Partition function of an Ising spin glass on a small-world ring

Spins σ = ±1 on sites a to l have H = −ΣJσσ′ over 17 bonds.
J = 1: ab, ag, al, bl, cd, ek, fg, gh, jk, kl
J = −1: ac, ah, bc, de, ef, hi, ij
Bound ln Z at kT = 2.

Bounds are rounded outwards (lower ones down, upper ones up), and the gaps between them come from the printed numbers.

As a trial state, keep only the tree ab, bc, bl, cd, de, fg, gh, hi, ij, jk, kl. Correlations multiply along it, with t = tanh(1/2) = 0.4621, so the other bonds' J⟨σσ⟩ are: ac via b, t²; ag via blkjih, t⁷; ah via blkji, −t⁶; al via b, t²; ef via dcblkjihg, −t¹⁰; ek via dcbl, t⁵. Gibbs–Bogoliubov adds (2t² + t⁵ − t⁶ + t⁷ − t¹⁰)/T to 12 ln 2 + 11 ln cosh(1/2), so ln Z ≥ 9.860. Retuning the tree's correlations gives 10.055, with ab moving most, to 0.85.

If a random tree contains each bond with probability ρ, then H is the mean of tree models with couplings J/ρ, and convexity bounds ln Z from above. With the two trees
ab, ah, al, bc, cd, de, fg, gh, hi, ij, kl
ac, ag, ah, al, bl, cd, ef, ek, hi, ij, jk
equally likely, ln Z ≤ 12 ln 2 + 6 ln cosh(1) + 5 ln cosh(1/2) ≤ 11.522. Over all 2,173 spanning trees, ρ is the effective resistance: it runs from about 0.48 on ab to about 0.78 on hi. The unrounded values give 11.367.

Any n sites can hold Σρ ≤ n − 1, and within that limit the best ρ evens out |J|/ρ. Taking the densest part each time, and then contracting it, gives the bonds among a, b, c, l, with Σ|J| = 5 for three tree bonds; then the rest, with Σ|J| = 12 for eight tree bonds. So ln Z ≤ 12 ln 2 + 3 ln cosh(5/6) + 8 ln cosh(3/4) ≤ 11.324, whatever the signs.

Splitting Z by the relative signs of some spins merges them into one, which feels the sum of their fields. Each line bounds one branch's ln Z with its own best ρ, after any constant ΣJσσ′/T among the merged spins.
g = h: field f − i; 1/2 + 11 ln 2 + 3 ln cosh(5/6) + 3 ln cosh(2/3) + 4 ln cosh(5/8) ≤ 10.422
g = −h: field 2a + f + i; −1/2 + 11 ln 2 + ln cosh(1) + 3 ln cosh(5/6) + 6 ln cosh(3/4) ≤ 10.048
g = h = i: field f − j; 10 ln 2 + 3 ln cosh(5/6) + 6 ln cosh(2/3) ≤ 9.116
g = h = −i: field f + j; 1 + 10 ln 2 + 3 ln cosh(5/6) + 6 ln cosh(2/3) ≤ 10.116
g = −h = i: field 2a + f − j; 10 ln 2 + ln cosh(1) + 3 ln cosh(5/6) + 5 ln cosh(4/5) ≤ 9.759
g = −h = −i: field 2a + f + j; −1 + 10 ln 2 + ln cosh(1) + 3 ln cosh(5/6) + 5 ln cosh(4/5) ≤ 8.759
g = h = i = f: field −e − j; 1/2 + 9 ln 2 + 3 ln cosh(5/6) + 5 ln cosh(7/10) ≤ 8.8143
g = h = i = −f: field e − j; −1/2 + 9 ln 2 + 3 ln cosh(5/6) + 5 ln cosh(7/10) ≤ 7.8143
g = h = −i = f: field −e + j; 3/2 + 9 ln 2 + 3 ln cosh(5/6) + 5 ln cosh(7/10) ≤ 9.8143
g = h = −i = −f: field e + j; 1/2 + 9 ln 2 + 3 ln cosh(5/6) + 5 ln cosh(7/10) ≤ 8.8143
g = −h = i = f: field 2a − e − j; 1/2 + 9 ln 2 + ln cosh(1) + 7 ln cosh(6/7) ≤ 9.4793
g = −h = i = −f: field 2a + e − j; −1/2 + 9 ln 2 + ln cosh(1) + 7 ln cosh(6/7) ≤ 8.4793
g = −h = −i = f: field 2a − e + j; −1/2 + 9 ln 2 + ln cosh(1) + 7 ln cosh(6/7) ≤ 8.4793
g = −h = −i = −f: field 2a + e + j; −3/2 + 9 ln 2 + ln cosh(1) + 7 ln cosh(6/7) ≤ 7.4793
The table sums Z over these branches and those of further splits, giving each its own retuned tree for the lower bound. The spins are picked greedily for the upper bound, in an untimed search. Gaps are relative to ln Z − 12 ln 2, which by enumeration is 2.149.
spins merged | ln Z ≥ | ln Z ≤ | gap | time
gh | 10.147 | 10.946 | 37% | 0.1 s
ghi | 10.151 | 10.960 | 38% | 0.2 s
ghif | 10.176 | 10.981 | 37% | 0.3 s
ghifk | 10.294 | 10.796 | 23% | 0.6 s
ghifka | 10.391 | 10.653 | 12% | 0.8 s
ghifkad | 10.448 | 10.531 | 3.9% | 1 s
ghifkadb | 10.466 | 10.467 | 0.047% | 0.2 s

Of three rings of 3 bonds, agh is frustrated; of one ring of 4 bonds, none is frustrated. Enumeration gives the levels −13 (×10), −11 (×24), −9 (×78), −7 (×206), … and ln Z = 10.467. Bethe's choice ρ = 1 gives 10.360, which the bounds already show to be too low. At other temperatures, without branching, ln Z is bounded as follows.
T | tree ≥ | exact | reweighted ≤
8 | 8.40 | 8.45 | 8.53
4 | 8.70 | 8.86 | 9.13
1 | 15.17 | 15.73 | 18.19
1/2 | 27.59 | 28.35 | 34.72